Handy–Bessis bounds for the well 0.25 exp(2x) − 0.5 exp(x) + 0.25 exp(−x)

A particle on the whole line has H = p² + V, with V = 0.25 exp(2x) − 0.5 exp(x) + 0.25 exp(−x) and ħ = 2m = 1. Bound the lowest level, E₀.

Bounds, including derived ones, are rounded outwards (lower ones down, upper ones up). Widths and widening factors come from the printed numbers.

In z = eˣ the potential is 0.25z² − 0.5z + 0.25z⁻¹, and a prime is d/dx = z d/dz. The lowest state has no node, so μₜ = ∫zᵗψ dx are the moments of a positive measure. For a test function h, (H − E)h = R with
  R = −h″ + (0.25z² − 0.5z + 0.25z⁻¹ − E)h.
At E = E₀, ∫Rψ dx = 0. Taking h = zᵗ for any integer t gives
  0.25μₜ₊₂ − 0.5μₜ₊₁ − [t² + E]μₜ + 0.25μₜ₋₁ = 0
With μ₀ = 1, in terms of E, μ₁ and μ₋₁,
  μ₂ = 4E + 2μ₁ − μ₋₁
  μ₋₂ = 2 − μ₁ + 4μ₋₁ + 4Eμ₋₁
  μ₃ = −1 + 8E + 8μ₁ + 4Eμ₁ − 2μ₋₁
  μ₋₃ = 31 + 8E − 16μ₁ − 4Eμ₁ + 66μ₋₁ + 80Eμ₋₁ + 16E²μ₋₁

Their Hankel matrix must be positive, also when weighted by z. Where that fails, some h has R > 0, which the integral above forbids at E₀. At E = 0.26,
  h = 30000z² − 400000z + 1870000 − 130000z⁻¹ + 6000z⁻² + z⁻³
  h″ = 120000z² − 400000z − 130000z⁻¹ + 24000z⁻² + 9z⁻³
  R = 7500z⁴ − 115000z³ + 539700z² − 456000z − 519700 + 628300.25z⁻¹ − 58060.5z⁻² + 1490.74z⁻³ + 0.25z⁻⁴
R is positive for z > 0, with minimum 11000 at z ≈ 1.18. As h > 0 too, the local energy E + R/h exceeds E, and E₀ > 0.26 (Barta).
The table has the best bounds found as more moments are used, each with an exactly checked h. Diagonalization guides the search for E. The interval's width is relative to the first excitation energy, E₁ − E₀ ≈ 1.65.

moments | matrix size | E₀ | width | seconds
z⁻² to z² | 3 | ≥ −0.04 | — | 0.03
z⁻³ to z³ | 4 | ≥ 0.01 | — | 0.03
z⁻⁴ to z⁴ | 5 | ≥ 0.30 | — | 0.04
z⁻⁵ to z⁵ | 6 | [0.35, 5.19] | 2.9 | 0.07
z⁻⁶ to z⁶ | 7 | [0.43, 2.66] | 1.4 | 0.07
z⁻⁷ to z⁷ | 8 | [0.47, 2.66] | 1.3 | 0.07
z⁻⁸ to z⁸ | 9 | [0.47, 1.78] | 0.79 | 0.08
z⁻¹⁰ to z¹⁰ | 11 | [0.53, 1.30] | 0.47 | 0.1
z⁻¹² to z¹² | 13 | [0.60, 1.08] | 0.29 | 0.2
z⁻¹⁴ to z¹⁴ | 15 | [0.65, 0.97] | 0.19 | 0.2
z⁻¹⁶ to z¹⁶ | 17 | [0.68, 0.91] | 0.14 | 0.3

With moments from z⁻¹⁶ to z¹⁶: leaving out the matrix weighted by z widens the interval to [0.29, 7.25], by a factor of 30.

Let E* be the lowest level for V = 0.25 exp(2x) − 0.25 exp(x) + 0.25 exp(−x). With test functions h,
  R = −h″ + (0.25z² − 0.25z + 0.25z⁻¹ − E)h
  0.25μₜ₊₂ − 0.25μₜ₊₁ − [t² + E]μₜ + 0.25μₜ₋₁ = 0
  μ₂ = 4E + μ₁ − μ₋₁
  μ₋₂ = 1 − μ₁ + 4μ₋₁ + 4Eμ₋₁
  μ₃ = −1 + 4E + 5μ₁ + 4Eμ₁ − μ₋₁
At E = 0.53,
  h = 50000z² − 500000z + 1950000 − 130000z⁻¹ + 6000z⁻² + z⁻³
  h″ = 200000z² − 500000z − 130000z⁻¹ + 24000z⁻² + 9z⁻³
  R = 12500z⁴ − 137500z³ + 386000z² + 257500z − 1124500 + 684900.25z⁻¹ − 59680.25z⁻² + 1490.47z⁻³ + 0.25z⁻⁴
R is positive for z > 0, with minimum 17000 at z ≈ 0.923. Also h > 0, so E* > 0.53.
Moments from z⁻¹⁶ to z¹⁶ put E* in [0.93, 1.18], and E* − E₀ in [0.02, 0.50].